Delsarte–Yudin bounds for 256 particles on the sphere S¹⁷ with the long-range repulsion −r

N = 256 classical particles lie on the unit sphere in ℝ¹⁸, and r is the chord between two. The energy E sums −r over all 32640 pairs, and E₀ is its minimum.

Bounds are rounded outwards (lower ones down, upper ones up). Gaps come from the printed bounds, and shares of the gap are rounded so that they add up.

With t = x·y = 1 − r²/2, a pair has f(t) = −(2 − 2t)^(1/2). The zonal polynomials of S¹⁷ are P₁ = t, P₂ = (18t² − 1)/17, P₃ = (20t³ − 3t)/17, P₄ = (440t⁴ − 120t² + 3)/323, P₅ = (528t⁵ − 220t³ + 15t)/323, … By the addition theorem, each structure factor S_k = 1 + (1/128) Σ_pairs P_k(t) is a sum of squares. For h = Σ c_k P_k,
E = 32768 c₀ − 128 h(1) + Σ_pairs (f − h) + 128 Σ_(k≥1) c_k S_k,
so E₀ ≥ 32768 c₀ − 128 h(1) if h ≤ f and c₁, c₂, … ≥ 0.

Where should h touch f? The uniform moments are ⟨t^j⟩ = 0, 1/18, 0, 1/120, 0, … If S₁ to S_m vanished, a particle's 255 partners would have Σ t^j = 256⟨t^j⟩ − 1 = −1, 119/9, −1, 17/15, −1, … up to j = m. Rule m, the Gauss or Radau quadrature for these sums, puts w partners at each root t of a polynomial. As f's derivatives are nonnegative, its Hermite interpolant there is an h ≤ f. Each has c_k ≥ 0, and proves E₀ ≥ 128 Σ w f. The last column is the rule's own 1 + Σ w P_(m+1)(t), which no real configuration can make negative. All entries are calculated from the unrounded t and w.
m | polynomial | t (w) | f(t) | lower bound | S_(m+1)
1 | 255t + 1 | −0.004 (255) | −1.417 | −46251 | −14
2 | (t + 1)(1143t − 55) | −1 (12.66), 0.048 (242.34) | −2.000, −1.380 | −46040.9 | −14
3 | 2133t² + 153t − 110 | −0.266 (109.79), 0.194 (145.21) | −1.591, −1.270 | −45957.62 | −0.52
4 | (t + 1)(1100t² + 43t − 55) | −1 (0.48), −0.244 (117.35), 0.205 (137.18) | −2.000, −1.577, −1.261 | −45956.05 | 0.77
At m = 5, 1340t³ + 3060t² + 105t − 153 has a root outside (−1, 1). Rule 4 has S₆ = 2.1, S₇ = 0.43, S₈ = 1.3, S₉ = 0.56, S₁₀ = 1.5, and nothing negative up to k = 18, so by duality those degrees add nothing.

For an explicit h of degree 4, round the nodes to −1, −0.2, −0.2, 0.2, 0.2 (doubled where h is tangent). Calculated unrounded and shown to 6 decimals, f's divided differences are
order 0: −2, −1.549193, −1.549193, −1.264911, −1.264911
order 1: 0.563508, 0.645497, 0.710706, 0.790569
order 2: 0.102486, 0.163021, 0.199659
order 3: 0.050446, 0.091595
order 4: 0.034291
h = −2 + 0.563508(t + 1) + 0.102486(t + 1)(t + 0.2) + 0.050446(t + 1)(t + 0.2)² + 0.034291(t + 1)(t + 0.2)²(t − 0.2)
= −1.414251 + 0.707042t + 0.178597t² + 0.091595t³ + 0.034291t⁴
= −1.404043 + 0.720781 P₁ + 0.177507 P₂ + 0.077856 P₃ + 0.025173 P₄.
Here f − h = (t + 1)(t + 0.2)²(t − 0.2)² f⁽⁵⁾(ξ)/120 ≥ 0, h(1) = −0.40273 and E₀ ≥ −45956.2.

The best of 22 numerical descents has, numerically, 256 inequivalent sites, with t from −0.61 to 0.406. Its verified energy gives −45956.05 ≤ E₀ ≤ −45954.51. Random positions average −45822.1, so the correlation energy (the amount that the upper bound saves) is 132.4. Relative to the correlation energy, the gap is 224% at degree 1, 65% at 2, 2.3% at 3 and 1.2% at 4.

Of the remaining gap of 1.54, Σ (f − h) supplies 77.3% (all shares are uncertified, and from unrounded values). Here the trial's pairs are assigned to the relaxed optimum's nearest shell in t:
r | partners, relaxed | partners, trial | share of gap
1.261 | 137 | 141.06 | 46.6%
1.577 | 117 | 113.95 | 30.7%
2.000 | 0.48 | 0 | 0%
The S_k supply 22.7%. Forbidding P_k at degree 4 adds the last column to the relative gap. A 0 means zero within the solvers' tolerance.
k | c_k | relaxed S_k | trial S_k | share of gap | loss
1 | 0.721 | 0 | 3.2×10⁻¹¹ | under 0.1% | 6500%
2 | 0.178 | 0 | 7.9×10⁻⁶ | under 0.1% | 222%
3 | 0.0769 | 0 | 0.0019 | 1.3% | 64%
4 | 0.0241 | 0 | 0.11 | 21.4% | 1.2%

No slack term can exceed the gap, so a ground state has S₁ ≤ 1.54/(128c₁) ≤ 0.017, or |Σx| ≤ 2.1.